An image state outside a dielectric in a pressing field and a parallel magnetic field

The image charge is 0.5, so v = 0.125/z. In atomic units H = −½ d²/dz² + V on the continuum z > 0, with a hard wall at 0 and V = −v + 0.001z + 0.000002z², for B = 0.002 and an orbit centred on the wall. Enclose E, the third level.

Bounds are rounded outwards (lower ones down, upper ones up), and coefficients so as to lower each tangent and raise the parabola. Gaps and percentages come from the printed numbers.

Since V ≥ −0.125/z, the Coulomb level with two nodes, n = 3, gives E ≥ −0.125²/(2·3²) = −1/1152. V is convex in 1/z, so it lies above its tangent at z = 18, 0.03794 − 0.4724/z. Hence E ≥ 0.03794 − 0.4724²/(2·3²) ≥ 0.02554. V is concave in z², so it lies below the parabola 0.00804 + 0.00002181z² that touches at z = 29. Its frequency is ω = √0.00004362, so E ≤ 0.00804 + 5.5ω ≤ 0.04437.

Some values, each from the unrounded v:
z | V | tangent | parabola
0.8 | −0.155 | −0.553 | 0.00805
3 | −0.0386 | −0.120 | 0.00824
6 | −0.0148 | −0.0408 | 0.00883
10 | −0.00230 | −0.00930 | 0.0102
20 | 0.0146 | 0.0143 | 0.0168
30 | 0.0276 | 0.0222 | 0.0277
40 | 0.0401 | 0.0261 | 0.0429
60 | 0.0651 | 0.0301 | 0.0866
100 | 0.119 | 0.0332 | 0.226

Temple's E ≥ ⟨H⟩ − variance/(ρ − ⟨H⟩) needs a floor ρ under all but three levels. The tangent at z = 23, with n = 4, gives 0.04917 − 0.7027²/(2·4²) ≥ 0.03373, which is below E. Counting nodes in a staircase below V gives ρ = 0.0492.

Lehmann's and Ritz's bounds from z (1 + (α − 0.125)z)exp(−αz), with a geometric sequence of α chosen afresh in each row. The moments (uncertified) are Ritz's, and the variance is that of the mixture with the highest Temple bound. Gaps are relative to the last ⟨v⟩.
functions | first α | ratio | ⟨z⟩ | ⟨v⟩ | variance | lower | upper | gap/⟨v⟩ | seconds, given the α
3 | 0.12 | 1.3 | 32.8 | 0.00768 | 7.7e-5 | 0.0315 | 0.0411 | 1.1 | 0.02
4 | 0.1 | 1.2 | 30.3 | 0.00822 | 5.2e-5 | 0.0343 | 0.0396 | 0.61 | 0.03
5 | 0.2 | 1.2 | 25.6 | 0.00897 | 1.5e-5 | 0.0367 | 0.0379 | 0.14 | 0.03
7 | 0.2 | 1.2 | 26.2 | 0.00864 | 4.7e-6 | 0.03742 | 0.03772 | 0.035 | 0.04
10 | 0.1 | 1.2 | 25.8 | 0.00861 | 6.9e-7 | 0.037544 | 0.037558 | 0.0016 | 0.06
14 | 0.06 | 1.2 | 25.8 | 0.00862 | 2.0e-8 | 0.0375527 | 0.0375542 | 1.7e-4 | 0.08
19 | 0.1 | 1.2 | 25.8 | 0.00862 | 1.5e-9 | 0.03755389 | 0.03755402 | 1.5e-5 | 0.1

So 0.03755389 ≤ E ≤ 0.03755402. Half of the variance comes from z < 33 with three functions, and from z < 35 with 19. Relative to ⟨v⟩, the earlier lower bounds fall short of the best upper one by 446% (Coulomb) and 139% (tangent).

Varying the pressing field:
the pressing field | tangent | parabola | lower | upper
0.00035 | 0.01211 | 0.02337 | 0.0188734 | 0.0188742
0.0007 | 0.01977 | 0.03533 | 0.0294689 | 0.0294707
0.001 | 0.02554 | 0.04437 | 0.0375538 | 0.0375541
0.0014 | 0.03245 | 0.05532 | 0.0473996 | 0.0474006
0.0028 | 0.0533 | 0.08803 | 0.0769825 | 0.0769842